Bounds on the spin states of a linear σ bridge between a t₂g¹ ion with an empty e_g orbital and an e_g³ ion

The cluster has seven orbitals and six electrons, with model parameters in eV:
- ion A: orbitals xz, yz, xy and z² at ε = −2, with z² raised by 1; U = 6, J = 1
- ligand L: orbital z at ε = −3; U = 3
- ion B: orbitals z² and x²−y² at ε = −11, with x²−y² raised by 1; U = 6, J = 1
Each atom has Σ εᵢnᵢ + U Σ nᵢ↑nᵢ↓, plus Kanamori's (U − 5J/2)nᵢnⱼ − 2J Sᵢ·Sⱼ + J(c†ᵢ↑c†ᵢ↓cⱼ↓cⱼ↑ + h.c.) for each pair of its orbitals. The hopping −t Σσ (c†ᵢσ cⱼσ + h.c.) has t = 1.5 for A(z²)–L(z) and B(z²)–L(z).

E(S) is this finite model's lowest energy with total spin S, measured from −24 eV, the rounded minimum without hopping. Which spin is lowest, and how much of the Hilbert space does a proof need?

Bounds are rounded outwards (lower ones down, upper ones up, after a tiny safety margin that can shift even round values). Differences and percentages come from the printed numbers, and those marked ≤ are rounded up.

Write n(s) for an atom with n electrons and spin s. The atomic multiplets used below are
- A: 1(1/2) at −2; 2(1) at 0; 2(0) at 2; 3(1/2) at 7 and 10
- L: 0(0) at 0; 1(1/2) at −3; 2(0) at −3
- B: 1(1/2) at −10; 2(1) at −18; 2(0) at −16; 3(1/2) at −19

Sort the states of spin S into classes by the multiplet on each atom. If a state's parts have lengths xₖ, then ⟨H⟩ ≥ Σ fₖxₖ² − 2Σ τₖₗxₖxₗ, where fₖ is class k's atomic energy and τₖₗ, for l < k, is the norm of the hopping between two classes. So this comparison matrix's lowest eigenvalue bounds E(S) from below. H also conserves the parity of the electron count in each of {A(z²), L(z), B(z²)}, A(xz), A(yz), A(xy) and B(x²−y²), so each parity sector can have its own matrix, and E(S) is at least the least of their bounds. Numerically a lowest state lies in (even, even, even, odd, odd) for S = 0 and 1. There the matrix has 28 classes for S = 0 and 31 classes for S = 1, of which the table lists the main ones.

class | A L B | f | τ to earlier rows, S = 0 | τ to earlier rows, S = 1 | x² at the bound, S = 0 | true weight
1 | 1(1/2) 2(0) 3(1/2) | 0 | – | – | 0.628 | 0.628
2 | 2(1) 1(1/2) 3(1/2) | 2 | 1.84 to 1 | 1.84 to 1 | 0.294 | 0.294
3 | 2(1) 2(0) 2(1) | 3 | 1.50 to 2 | 1.50 to 2 | 0.037 | 0.037
4 | 2(0) 1(1/2) 3(1/2) | 4 | 1.06 to 1 | 1.06 to 1 | 0.032 | 0.032
5 | 2(0) 2(0) 2(1) | 5 | no such state | 1.50 to 4 | – | –
6 | 2(1) 2(0) 2(0) | 5 | no such state | 1.50 to 2 | – | –
7 | 2(0) 2(0) 2(0) | 7 | 1.50 to 4 | no such state | 0.001 | 0.001
8 | 3(1/2) 1(1/2) 2(1) | 10 | 0.866 to 3 | 0.866 to 3, 0.866 to 5 | 0.0006 | 0.0006
9 | 3(1/2) 0(0) 3(1/2) | 12 | 1.06 to 2, 0.612 to 4, 1.84 to 8 | 1.06 to 2, 0.612 to 4, 1.84 to 8 | 0.003 | 0.003
10 | 3(1/2) 1(1/2) 2(0) | 12 | 0.866 to 7, 1.06 to 9 | 0.866 to 6, 1.06 to 9 | 0.00004 | 0.00004
11 | 3(1/2) 1(1/2) 2(1) | 13 | 1.22 to 3 | 1.22 to 3, 1.22 to 5 | 0.0006 | 0.0006
12 | 3(1/2) 0(0) 3(1/2) | 15 | 1.50 to 2, 0.866 to 4, 1.84 to 11 | 1.50 to 2, 0.866 to 4, 1.84 to 11 | 0.004 | 0.004
13 | 3(1/2) 1(1/2) 2(0) | 15 | 1.22 to 7, 1.06 to 12 | 1.22 to 6, 1.06 to 12 | 0.00004 | 0.00004
14 | 3(1/2) 2(0) 1(1/2) | 18 | 1.84 to 8, 1.06 to 10 | 1.84 to 8, 1.06 to 10 | <10⁻⁵ | <10⁻⁵
the rest | … | … | … | … | 0.00001 | <0.0001

With their entries unrounded, the whole matrices' lowest eigenvalues are at least −1.4948 and −1.6123. Next, keep all states below a cut in f. Alone they give an upper bound. Keeping their coupling to the rest, whose own block is replaced by floors from its comparison matrix, gives a lower bound. For S = 0 the cuts keep 3, 20, 54, 92 and 207 of 490 states. The last row is a verified diagonalization, and the others took 3.4 s in all.

method | E(0) | E(1)
classes by charge alone | ≥ −2.903 | ≥ −2.945
classes by multiplet | ≥ −1.506 | ≥ −1.634
classes by multiplet and parity | ≥ −1.495 | ≥ −1.613
cut at 1 eV | [−1.495, 0.001] | [−1.613, 0.001]
cut at 3 eV | [−1.495, −1.091] | [−1.613, −1.091]
cut at 6 eV | [−1.495, −1.384] | [−1.613, −1.380]
cut at 10 eV | [−1.495, −1.391] | [−1.529, −1.380]
cut at 16 eV | [−1.495, −1.494] | [−1.482, −1.481]
all states | [−1.4947, −1.4946] | [−1.4813, −1.4812]

For S = 0 the multiplet bound in the sector shown misses by at most 0.0002 eV. The ground state is a singlet, as the same diagonalization puts the spins not shown at or above −0.51 eV, and the triplet is 13.3 to 13.5 meV higher. Given its upper bound, the rows down to the cut at 16 eV already exclude the other spin shown. Comparing the bounds by multiplet and parity with each other would wrongly favour S = 1.

With every hopping scaled, the bound by multiplet and parity and a Lanczos vector give these brackets.

factor | E(0) | E(1) | width/|E(0)|
0.25 | [−0.11986, −0.11985] | [−0.1213, −0.1196] | ≤0.01%
0.5 | [−0.44800, −0.44799] | [−0.465, −0.445] | ≤0.01%
1.5 | [−2.82142, −2.82042] | [−3.108, −2.796] | 0.035%
2 | [−4.3097, −4.3056] | [−4.962, −4.350] | 0.095%